Temple and Lehmann bounds for a Coulomb, logarithmic and linear potential for strangeonium in the s wave

In the continuum in three dimensions, H = −2∇² + V(r), in GeV and GeV⁻¹, for two quarks of mass 0.5, with V(r) = −0.25/r + 0.4 ln r + 0.1r. Bound the lowest level E with ℓ = 0, using N-term polynomials in r times r e^(−0.5r) or in r² times r e^(−0.07r²) as reduced radial functions. Errors are relative to the kinetic energy.

Bounds are rounded outwards (lower ones down, upper ones up), and Temple's parameter ρ is rounded down. Errors and the gap come from the printed numbers.

Temple's bound, E ≥ ⟨H⟩ − σ²/(ρ − ⟨H⟩) with σ² = ⟨H²⟩ − ⟨H⟩², follows from (H − E)(H − ρ) ≥ 0. It needs a ρ above ⟨H⟩ and no higher than the rest of this sector's spectrum. Interval arithmetic shows V ≥ 2.0492 − 0.00889542/sinh²(0.17r) − 1.95010842 sech²(0.17r). That Pöschl–Teller potential, a constant plus 2[α²s(s − 1)/sinh²(αr) − α²b(b + 1) sech²(αr)] with α = 0.17, s = 0.81 and b = 5.33, adds 2[−α²(b − s − 2n)²] to that constant for n nodes. It therefore has its second level at 2.0492 + 2[−(0.17·2.52)²] ≈ 1.6821, so take ρ = 1.68. For reference, node counting gives 1.00214569 < E < 1.00214570, with a kinetic energy near 0.408. The tables give the N-term Ritz upper bound, that state's variance and Temple bound, and Lehmann's lower bound. Brackets give errors from the middle of the node count's interval.

For u = r e^(−0.5r), Hu/u = 1.75/r − 0.5 + 0.1r + 0.4 ln r. ⟨1/r⟩ = 1/2 = 0.5, ⟨r⟩ = 3 and ⟨ln r⟩ ≈ 0.922784, so ⟨H⟩ ≈ 1.044114. The square is 3.0625/r² − 1.75/r + 0.6 − 0.1r + 0.01r² + 0.16 ln²(r) + 1.4 ln(r)/r − 0.4 ln r + 0.08r ln r, so ⟨H²⟩ ≈ 1.5312500 − 0.8750000 + 0.6000000 − 0.3000000 + 0.1200000 + 0.1994344 + 0.2959490 − 0.3691137 + 0.3014682 ≈ 1.503988 and σ² ≈ 0.41381. Temple subtracts 0.41381/0.63589 ≈ 0.6508.
With u normalized and ru added, the matrices of 1, H and H² are S ≈ [[1, 3], [3, 12]], H ≈ [[1.04411, 2.95734], [2.95734, 14.4794]] and G ≈ [[1.50399, 1.95527], [1.95527, 21.1049]]. From the unrounded entries, Ritz's equation is λ² − 3.08823λ + 2.12408 ≈ 0. Lehmann's bound, the best Temple bound in the span, is the root below ρ of det(G − ρH − λ(H − ρS)), here λ² − 12.5225λ + 11.4074 ≈ 0.
N | Ritz | its σ² | its Temple bound | Lehmann
1 | 1.045 (11%) | 0.414 | 0.393 (149%) | 0.393 (149%)
2 | 1.035 (8.1%) | 0.2032 | 0.719 (69%) | 0.989 (3.2%)
3 | 1.0054 (0.80%) | 0.00830 | 0.9930 (2.2%) | 1.0005 (0.40%)
4 | 1.00244 (0.072%) | 0.00573 | 0.9939 (2.0%) | 1.0010 (0.28%)
6 | 1.002192 (0.011%) | 0.000251 | 1.00182 (0.080%) | 1.00200 (0.036%)
8 | 1.0021485 (0.00069%) | 0.000238 | 1.00179 (0.087%) | 1.002077 (0.017%)
At N = 8 (0.2 s), the Ritz state's innermost 1% of probability carries 94% of σ², and its outermost 1% carries 1%. The node count's ρ = 1.747 would take Lehmann's bound to 1.002126 (0.0048%).

For u = r e^(−0.07r²), Hu/u = −0.25/r + 0.84 + 0.1r − 0.0392r² + 0.4 ln r. ⟨1/r⟩ = √14/(5√π) ≈ 0.42220082, ⟨r⟩ = 10√14/(7√π) ≈ 3.0157202, ⟨r²⟩ = 75/7 ≈ 10.714286 and ⟨ln r⟩ ≈ 1.0013014, so ⟨H⟩ ≈ 1.0165424. The square is 0.0625/r² − 0.42/r + 0.6556 + 0.1876r − 0.055856r² − 0.00784r³ + 0.00153664r⁴ + 0.16 ln²(r) − 0.2 ln(r)/r + 0.672 ln r + 0.08r ln r − 0.03136r² ln r, so ⟨H²⟩ ≈ 0.0175000 − 0.1773243 + 0.6556000 + 0.5657491 − 0.5984571 − 0.3377607 + 0.2940000 + 0.1978088 − 0.0586394 + 0.6728746 + 0.2881698 − 0.4484373 ≈ 1.0710835 and σ² ≈ 0.037725. Temple subtracts 0.037725/0.66346 ≈ 0.05686.
Adding r²u gives S ≈ [[1, 10.7143], [10.7143, 191.327]], H ≈ [[1.01654, 10.7741], [10.7741, 257.923]] and G ≈ [[1.07108, 11.1195], [11.1195, 393.507]]. From the unrounded entries, Ritz's equation is λ² − 2.89480λ + 1.90914 ≈ 0. Lehmann's is λ² − 3.37743λ + 2.32048 ≈ 0.
N | Ritz | its σ² | its Temple bound | Lehmann
1 | 1.0166 (3.5%) | 0.0377 | 0.959 (11%) | 0.959 (11%)
2 | 1.0164 (3.5%) | 0.0375 | 0.959 (11%) | 0.959 (11%)
3 | 1.0051 (0.72%) | 0.0188 | 0.977 (6.2%) | 0.982 (4.9%)
4 | 1.0046 (0.60%) | 0.0171 | 0.979 (5.7%) | 0.982 (4.9%)
6 | 1.00310 (0.23%) | 0.0115 | 0.986 (4.0%) | 0.988 (3.5%)
8 | 1.00267 (0.13%) | 0.00883 | 0.989 (3.2%) | 0.991 (2.7%)
At N = 8 (1.3 s), the Ritz state's innermost 1% of probability carries 71% of σ², and its outermost 1% carries 3%.

With ρ = 1.68, the tables give at best 1.002077 ≤ E ≤ 1.0021485, a gap of 0.018%.